Choosing moments to bound the energy of an acyclic C₁₂H₁₄ hydrocarbon in the Hubbard model

The molecule is C₁₂H₁₄, with the SMILES C=CC=CC(C=CC=C)=CC=C. Its 12 carbons, numbered in that order, have one π orbital each, and the 11 bonds are 1–2–…–9, 10–11–12 and 5–10. The Hamiltonian is H = −t Σ hᵢⱼ + U Σ nᵢ↑nᵢ↓, where hᵢⱼ = Σσ (c†ᵢσ cⱼσ + h.c.) hops along a bond. Here t = 1 and U = 1.5, so energies are in units of t.

E₀ is the lowest energy of this finite lattice model with 12 π electrons. Which of 11 families of constraints raise a lower bound on it most cheaply?

Bounds are rounded outwards (lower ones down, upper ones up). Unless stated otherwise, gaps and percentages come from the printed numbers.

The Hückel levels are ±2.093, ±1.618, ±1.514, ±1.118, ±0.618 and ±0.282, so 12 free electrons close a shell below a gap of 0.564, at a total of −14.49. With the interaction, the best determinant found, which breaks spin symmetry with |n↑ − n↓| up to 0.29, gives E₀ ≤ −9.990, and a Lanczos vector of spin 0 over 853,776 determinants gives E₀ ≤ −10.575. Their difference, 0.585, serves as the correlation energy.

A ground state makes the matrix ⟨A†B⟩ positive semidefinite for A, B in any list of operators, and has ⟨A†(Σnᵢ − 12)⟩ = 0, so the least ⟨H⟩ under these conditions is a lower bound. The first list has 1, cᵢσ, nᵢ, nᵢ↑nᵢ↓, cᵢ↑cᵢ↓, the spins Sᵢ and their adjoints. Averaging over spin rotations, particle–hole conjugation and the symmetry (1↔9, 2↔8, 3↔7, 4↔6) leaves 180 unknown moments, and the bound is −14.486, which up to rounding is no better than dropping the interaction. No state has the optimal moments found. They make atom 2 empty, single and double with probabilities p₀ = 0.000, p₁ = 1.000 and p₂ = 0.000, for which Cauchy–Schwarz limits √(⟨h₁₂⟩² + ⟨h₂₃⟩²) to √(8p₁)(√p₀ + √p₂) = 0.00, yet they have √(1.736² + 0.972²) = 1.99.

At atom 5 the equations of motion are
  [c₅↑, H] = −c₄↑ − c₆↑ − c₁₀↑ + 1.5n₅↓c₅↑,
  [n₅↓c₅↑, H] = 1.5n₅↓c₅↑ − (n₅↓c₄↑ − S⁻₅c₄↓ + c†₄↓c₅↑c₅↓) − (n₅↓c₆↑ − S⁻₅c₆↓ + c†₆↓c₅↑c₅↓) − (n₅↓c₁₀↑ − S⁻₅c₁₀↓ + c†₁₀↓c₅↑c₅↓).
They suggest some of these 11 candidates, each taken together with adjoints, spin-rotated images and i ↔ j:
- Hubbard operators: nᵢ↓cᵢ↑ on the 12 atoms
- bond hops: c†ᵢσ cⱼσ′ on the 11 bonds
- bond pairs: cᵢσ cⱼσ′ on the 11 bonds
- spin-dressed electrons: Sᶻᵢcⱼ↑ + S⁻ᵢcⱼ↓ on the 11 bonds
- pair-dressed holes: c†ⱼ↓cᵢ↑cᵢ↓ on the 11 bonds
- spin twists: Sᵢ×Sⱼ on the 11 bonds
- spin-dressed Hubbard operators: Sᶻᵢ(nⱼ↓ − ½)cⱼ↑ + S⁻ᵢ(nⱼ↑ − ½)cⱼ↓ on the 11 bonds
- distant hops: c†ᵢσ cₖσ′ on the 11 pairs i, k two bonds apart
- distant pairs: cᵢσ cₖσ′ on the 11 pairs i, k two bonds apart
- two-site density matrices: ρ ⪰ 0 on the 11 bonds
- four-site density matrices: ρ ⪰ 0 on the 12 connected sets of four

Each round tries every candidate left. The table gives the share of the remaining gap that it closes, and in brackets the moments that it adds. Of those that close at least 2% and a third of the round's largest share, the best per added moment is kept. A row ends when its family is kept. We stop after six rounds. Figures for sets whose bounds aren't printed use unrounded values.

candidate | round 1 | round 2 | round 3 | round 4 | round 5 | round 6
Hubbard operators | 91% (52) | 85% (45)
bond hops | 88% (175) | 81% (175) | 12% (175) | 20% (168) | 5% (168) | 4% (154)
bond pairs | 47% (62) | 26% (62) | 0% (62) | 0% (55) | 0% (55) | 1% (48)
spin-dressed electrons | 0% (117) | 51% (110) | 55% (168)
pair-dressed holes | 54% (104) | 27% (104) | 15% (162) | 21% (265) | 18% (355)
spin twists | 0% (31) | 17% (31) | 0% (31) | 6% (31) | 1% (24) | <0.1% (24)
spin-dressed Hubbard operators | 0% (130) | 18% (123) | 23% (168) | 37% (252)
distant hops | 0% (239) | 8% (239) | 0% (226) | 5% (207) | 0% (207) | 0.5% (200)
distant pairs | 0% (132) | 5% (132) | 0% (119) | 3% (119) | 0% (119) | 0% (100)
two-site density matrices | 38% (7)
four-site density matrices | 93% (2700) | 88% (2693) | 59% (2674) | 49% (2605) | 45% (2518) | 50% (2394)

round | added | moments | largest block | seconds for the kept set | E₀ ≥ | gap/correlation energy
1 | two-site density matrices | 187 | 9 | 0.2 | −12.992 | 413%
2 | Hubbard operators | 232 | 16 | 0.2 | −10.936 | 62%
3 | spin-dressed electrons | 400 | 30 | 0.4 | −10.737 | 28%
4 | spin-dressed Hubbard operators | 652 | 44 | 0.9 | −10.677 | 17%
5 | pair-dressed holes | 1007 | 58 | 1.3 | −10.659 | 14%
6 | four-site density matrices | 3401 | 58 | 45 | −10.617 | 7.2%

The spin-dressed electrons work together with the two-site density matrices: they raise the bound by under 0.001 in round 1, but by 1.238 in round 2. Once the Hubbard operators are in, the gain from four-site density matrices falls from 2.134 to 0.214. Leaving one family out of the final set multiplies its gap by 1.00 (two-site density matrices), 2.5 (Hubbard operators), 2.3 (spin-dressed electrons), 1.41 (spin-dressed Hubbard operators), 1.34 (pair-dressed holes) and 2.0 (four-site density matrices).

Here are some uncertified moments of the optima found, beside the symmetry-averaged trial state's. Spin correlations are left out where the energy needn't fix them yet.

moment | round 1 | round 2 | round 6 | trial state
⟨n₁↑n₁↓⟩ | 0.084 | 0.131 | 0.162 | 0.165
⟨n₂↑n₂↓⟩ | 0.084 | 0.176 | 0.189 | 0.188
⟨n₃↑n₃↓⟩ | 0.062 | 0.157 | 0.187 | 0.190
⟨n₄↑n₄↓⟩ | 0.062 | 0.158 | 0.185 | 0.189
⟨n₅↑n₅↓⟩ | 0.043 | 0.176 | 0.200 | 0.206
⟨h₁₂⟩ | 1.492 | 1.581 | 1.636 | 1.653
⟨h₂₃⟩ | 1.295 | 1.021 | 0.950 | 0.929
⟨h₃₄⟩ | 1.318 | 1.393 | 1.487 | 1.508
⟨h₄₅⟩ | 1.097 | 0.979 | 0.924 | 0.899
⟨h₅,₁₀⟩ | 1.101 | 1.150 | 1.273 | 1.310
⟨S₁·S₂⟩ | – | – | −0.384 | −0.390
⟨S₂·S₃⟩ | – | – | −0.126 | −0.117
⟨S₃·S₄⟩ | – | – | −0.312 | −0.315
⟨S₄·S₅⟩ | – | – | −0.122 | −0.105

The mean occupations per one-electron orbital, each rounded on its own, are:

level | round 1 | round 2 | round 6 | trial state
−2.093 | 1.998 | 1.984 | 1.979 | 1.976
−1.618 | 1.987 | 1.974 | 1.968 | 1.966
−1.514 | 1.997 | 1.971 | 1.964 | 1.964
−1.118 | 1.948 | 1.948 | 1.951 | 1.951
−0.618 | 1.987 | 1.855 | 1.917 | 1.925
−0.282 | 1.948 | 1.602 | 1.832 | 1.877
0.282 | 0.052 | 0.398 | 0.168 | 0.123
0.618 | 0.013 | 0.145 | 0.083 | 0.075
1.118 | 0.052 | 0.052 | 0.049 | 0.049
1.514 | 0.003 | 0.029 | 0.036 | 0.036
1.618 | 0.013 | 0.026 | 0.032 | 0.034
2.093 | 0.002 | 0.016 | 0.021 | 0.024

With the multipliers checked in interval arithmetic, the families kept give −10.617 ≤ E₀ ≤ −10.575. For other values of U, here is the bracket with the first list and Hubbard operators, and the share of it that one more family closes. Families that would need 1800 moments or more in the original model are left out.

U | 1 | 2 | 4 | 8 | 16
E₀ ≤ | −11.747 | −9.531 | −6.503 | −3.718 | −1.938
E₀ ≥ | −11.937 | −10.066 | −7.501 | −4.760 | −2.634
bond hops | 0% | 8% | 12% | 7% | 3%
bond pairs | 0% | 0% | 0% | 0% | 0%
spin-dressed electrons | 54% | 56% | 56% | 57% | 60%
pair-dressed holes | 14% | 11% | 8% | 6% | 2%
spin twists | 0% | 0% | 0% | 0% | 0%
spin-dressed Hubbard operators | 23% | 24% | 33% | 56% | 62%
distant hops | 0% | 0% | 0% | 0% | 0%
distant pairs | 0% | 0% | 0% | 0% | 0%
two-site density matrices | 0% | 0% | 0% | 0% | 0%